The Neumann gap of a polyomino of 16 squares

· · · A · ·
B · · C D ·
E F G H I J
K L M N O ·
· · · · P ·

With ∂ψ/∂n = 0 on the boundary of these 16 unit squares, the continuum −∇² has λ₁ = 0. Bound λ₂. How good are the upper bounds from its area and moments?

Bounds are rounded outwards (lower ones down, upper ones up). Widths and ratios come from the printed bounds.

Let m be the mean of ψ on a square. Over adjacent pairs, Σ(m − m′)² ≤ ∫|∇ψ|², and the variance within the squares is at most ∫|∇ψ|²/π². Adding the variances between and within them gives 1/λ₂ ≤ 1/a + 1/π², where a is the gap of the squares' graph Laplacian.

Dropping DI, EK, FL, GM and IO leaves a tree. Join every pair of squares by its path. By Cauchy–Schwarz, 16/a is at most the largest total length of the paths through one link.

link | smaller side | sizes | each side's summed distances to it | total length
HN | KLMNOP | 6, 10 | 9, 18 | 6×10 + 10×9 + 6×18 = 258
GH | BEFG | 4, 12 | 6, 23 | 4×12 + 12×6 + 4×23 = 212
FG | BEF | 3, 13 | 3, 35 | 3×13 + 13×3 + 3×35 = 183
MN | KLM | 3, 13 | 3, 31 | 3×13 + 13×3 + 3×31 = 171
CH | ACD | 3, 13 | 2, 28 | 3×13 + 13×2 + 3×28 = 149
EF | BE | 2, 14 | 1, 48 | 2×14 + 14×1 + 2×48 = 138
LM | KL | 2, 14 | 1, 44 | 2×14 + 14×1 + 2×44 = 130
NO | OP | 2, 14 | 1, 34 | 2×14 + 14×1 + 2×34 = 110
HI | IJ | 2, 14 | 1, 30 | 2×14 + 14×1 + 2×30 = 102
BE | B | 1, 15 | 0, 62 | 15 + 62 = 77
KL | K | 1, 15 | 0, 58 | 15 + 58 = 73
OP | P | 1, 15 | 0, 48 | 15 + 48 = 63
IJ | J | 1, 15 | 0, 44 | 15 + 44 = 59
AC | A | 1, 15 | 0, 42 | 15 + 42 = 57
CD | D | 1, 15 | 0, 42 | 15 + 42 = 57

So a ≥ 8/129 and λ₂ ≥ 0.0616. The full Laplacian has the diagonal (1, 1, 3, 2, 3, 3, 3, 4, 4, 1, 2, 3, 3, 3, 3, 1). With 0.193 taken off it, the pivots are 0.807, 0.807, 1.57, 1.17, 1.57, 2.17, 2.35, 2.39, 1.95, 0.295, 0.929, 0.178, −11.3, 2.99, 1.26, 0.013. Only M's is negative, so a > 0.193 and λ₂ ≥ 0.189. From above, try a bilinear ψ with these corner values:

  ·   ·   · −14 −14   ·   ·
 23  24   · −13 −13 −13   ·
 22  20   9  −5 −11 −13 −15
 20  17   9  −1  −9 −13 −15
 19  16   9   0  −9 −11   ·
  ·   ·   ·   · −12 −11   ·

Summed from A to P, ∫|∇ψ|² = (6 + 48 + 240 + 16 + 76 + 564 + 904 + 352 + 64 + 24 + 60 + 340 + 544 + 436 + 64 + 24)/6 = 627, ∫ψ² = (6564 + 17844 + 4080 + 5632 + 14080 + 7086 + 772 + 1696 + 4792 + 7068 + 11694 + 6022 + 922 + 1030 + 4000 + 4170)/36 = 2707 and ∫ψ = −3/4. Without its mean, ψ gives λ₂ ≤ 0.232. On triangles of diameter h, Crouzeix–Raviart elements with Liu's correction, and conforming linear ones, give these lower and upper bounds:

h | edges | lower | upper | width/upper | time
1 | 108 | 0.203 | 0.232 | 13% | 9 ms
1/2 | 408 | 0.211 | 0.223 | 5.4% | 20 ms
1/4 | 1584 | 0.2143 | 0.2186 | 2.0% | 30 ms
1/8 | 6240 | 0.2155 | 0.2172 | 0.78% | 0.2 s (also bounding λ₃ to λ₆)

From the picture's lower left corner, the centroid is (47/16, 19/8), the variances of x and y are 1981/768 and 205/192, and their covariance is −1/128. So x, less its mean, gives λ₂ ≤ 0.388, which is 1.8 times the table's 0.2172. The disc of equal area (Szegő–Weinberger) gives 1.8412²π/16 ≤ 0.666, or 3.1 times.